Three qubits on a triangle with Heisenberg exchange, and one mode with longitudinal coupling

With Pauli matrices X, Y, Z and an untruncated oscillator a, in units of a's quantum,
H = 0.5(Z₁ + Z₂ + Z₃) + 0.25(X₁X₂ + Y₁Y₂ + Z₁Z₂ + X₁X₃ + Y₁Y₃ + Z₁Z₃ + X₂X₃ + Y₂Y₃ + Z₂Z₃) + a†a + 0.4(Z₁ − Z₂ + Z₃)(a + a†).
Bound the ground energy E from below, by sums of squares and by constraints on the ground state's moments.

Bounds are rounded outwards (lower ones down, upper ones up). Gaps and percentages come from the printed numbers, unless stated otherwise.

H is real and commutes with Z₁Z₂Z₃ and the relabelling (3 → 1, 1 → 3). A Ritz state with up to 16 quanta gives E ≤ −2.3206114, which is S ≈ 1.07 below the uncoupled level at −1.250. Dropping the square A†A with A = 0.4(Z₁ − Z₂ + Z₃) + a leaves −0.48 + 0.5(Z₁ + Z₂ + Z₃) + 0.25(X₁X₂ + Y₁Y₂ + X₁X₃ + Y₁Y₃ + X₂X₃ + Y₂Y₃) + 0.57(Z₁Z₂ + Z₂Z₃) − 0.07Z₁Z₃, so E ≥ −2.4368, a gap of 0.11 S.

Any other squares A†A may be dropped too, if what remains acts on the qubits alone. Letting A combine a, a† and qubit operators of the same symmetry gives −2.3296, closing 92% of that gap. Further terms in A, the best pair first, with the runners-up in brackets:
Z₂a and Z₂a†: −2.32122, 99% closed (in their place, the pair with Z₁Z₃a would reach about −2.32122 and that with X₁X₃a −2.32902).

Allowing every A that is linear in the oscillator is the same as minimizing ⟨H⟩ over moments of degree 2 with all ⟨A†A⟩ ≥ 0, and gives −2.320692. An eigenstate also has ⟨[H, O]⟩ = 0, which that optimum violates. Of the most violated cases, these four gain most, with shares from unrounded bounds:
[H, Y₁Y₂Z₃a] = −0.4Y₁Y₂ − 0.4i(X₁Y₂Z₃ − Y₁X₂Z₃) − 0.5i(X₁Y₂a + Y₁X₂a − Y₁X₃a − Y₂X₃a) − i(X₁Y₂Z₃a + Y₁X₂Z₃a) − Y₁Y₂Z₃a − 0.8i(X₁Y₂Z₃a² + X₁Y₂Z₃a†a − Y₁X₂Z₃a² − Y₁X₂Z₃a†a) has the mean −0.0041. Imposed alone, it closes 7.3% of what is left.
[H, X₁X₂Z₃a] = −0.4X₁X₂ − 0.4i(X₁Y₂Z₃ − Y₁X₂Z₃) + 0.5i(X₁Y₂a + Y₁X₂a − X₁Y₃a − X₂Y₃a) − X₁X₂Z₃a + i(X₁Y₂Z₃a + Y₁X₂Z₃a) − 0.8i(X₁Y₂Z₃a² + X₁Y₂Z₃a†a − Y₁X₂Z₃a² − Y₁X₂Z₃a†a) has the mean −0.0041. Imposed alone, it closes 7.3% of what is left.
[H, X₁X₂a] = −0.4i(X₁Y₂ − Y₁X₂) − 0.4X₁X₂Z₃ − X₁X₂a + i(X₁Y₂a + Y₁X₂a) + 0.5i(X₁Y₂Z₃a − X₁Z₂Y₃a + Y₁X₂Z₃a − Z₁X₂Y₃a) − 0.8i(X₁Y₂a² + X₁Y₂a†a − Y₁X₂a² − Y₁X₂a†a) has the mean 0.0041. Imposed alone, it closes 7.3% of what is left.
[H, Y₁Y₂a] = −0.4i(X₁Y₂ − Y₁X₂) − 0.4Y₁Y₂Z₃ − i(X₁Y₂a + Y₁X₂a) − Y₁Y₂a − 0.5i(X₁Y₂Z₃a + Y₁X₂Z₃a − Y₁Z₂X₃a − Z₁Y₂X₃a) − 0.8i(X₁Y₂a² + X₁Y₂a†a − Y₁X₂a² − Y₁X₂a†a) has the mean 0.0041. Imposed alone, it closes 7.3% of what is left.
A ground state has ⟨O†[H, O]⟩ ≥ 0 as well, since O cannot lower its energy. One case limits the fourth moment:
O = a²: ⟨0.8(Z₁a†²a − Z₂a†²a + Z₃a†²a) + 2a†²a²⟩ ≤ 0.

In the table O runs over the products whose commutator fits the degree, and ⟨Oᵢ†[H, Oⱼ]⟩ is a positive matrix. A row keeps the bound from a subset of its constraints if that came out higher.
constraints | moments | lower bound | gap/S | time
degree 2: squares | 67 | −2.320692 | 7.5e-5 | 20 ms
and [H, O] | 67 | −2.320647 | 3.3e-5 | 20 ms
and O†[H, O] | 67 | −2.320647 | 3.3e-5 | 90 ms
degree 4: squares alone | 161 | −2.320692 | 7.5e-5 | 0.1 s
and O†[H, O] for O = a² | 161 | −2.320624 | 1.2e-5 | 80 ms
and [H, O] | 161 | −2.3206179 | 6.1e-6 | 80 ms
and O†[H, O] | 161 | −2.3206179* | 6.1e-6 | 1 s
*Proved, but the solver was too inaccurate to tell whether these constraints give more.
Squares of degree 4 alone gain nothing, as their quartic terms cannot cancel. The solver's residuals are bounded with the ground state's ‖aᵏψ‖ ≤ 1.2ᵏ, which follows from taking those powers for O. Maximizing ⟨H⟩ under the last row's constraints gives E ≤ −1.40 with no trial state.

With ⟨H⟩ held below the Ritz bound, the sixth row encloses these moments of the equal mixture of ground states:
moment | first row's optimum (uncertified) | proved
⟨Z₁⟩ | −0.960 | [−0.9606, −0.9605]
⟨Z₂⟩ | 0.921 | [0.9211, 0.9212]
⟨X₁X₂⟩ | −0.256 | [−0.2557, −0.2556]
⟨Y₁Y₂⟩ | −0.256 | [−0.2557, −0.2556]
⟨Z₁Z₂⟩ | −0.960 | [−0.9606, −0.9605]
⟨X₁X₃⟩ | 0.040 | [0.0394, 0.0395]
⟨Y₁Y₃⟩ | 0.040 | [0.0394, 0.0395]
⟨Z₁Z₃⟩ | 0.921 | [0.9211, 0.9212]
⟨Z₁a⟩ | −1.107 | [−1.1075, −1.1074]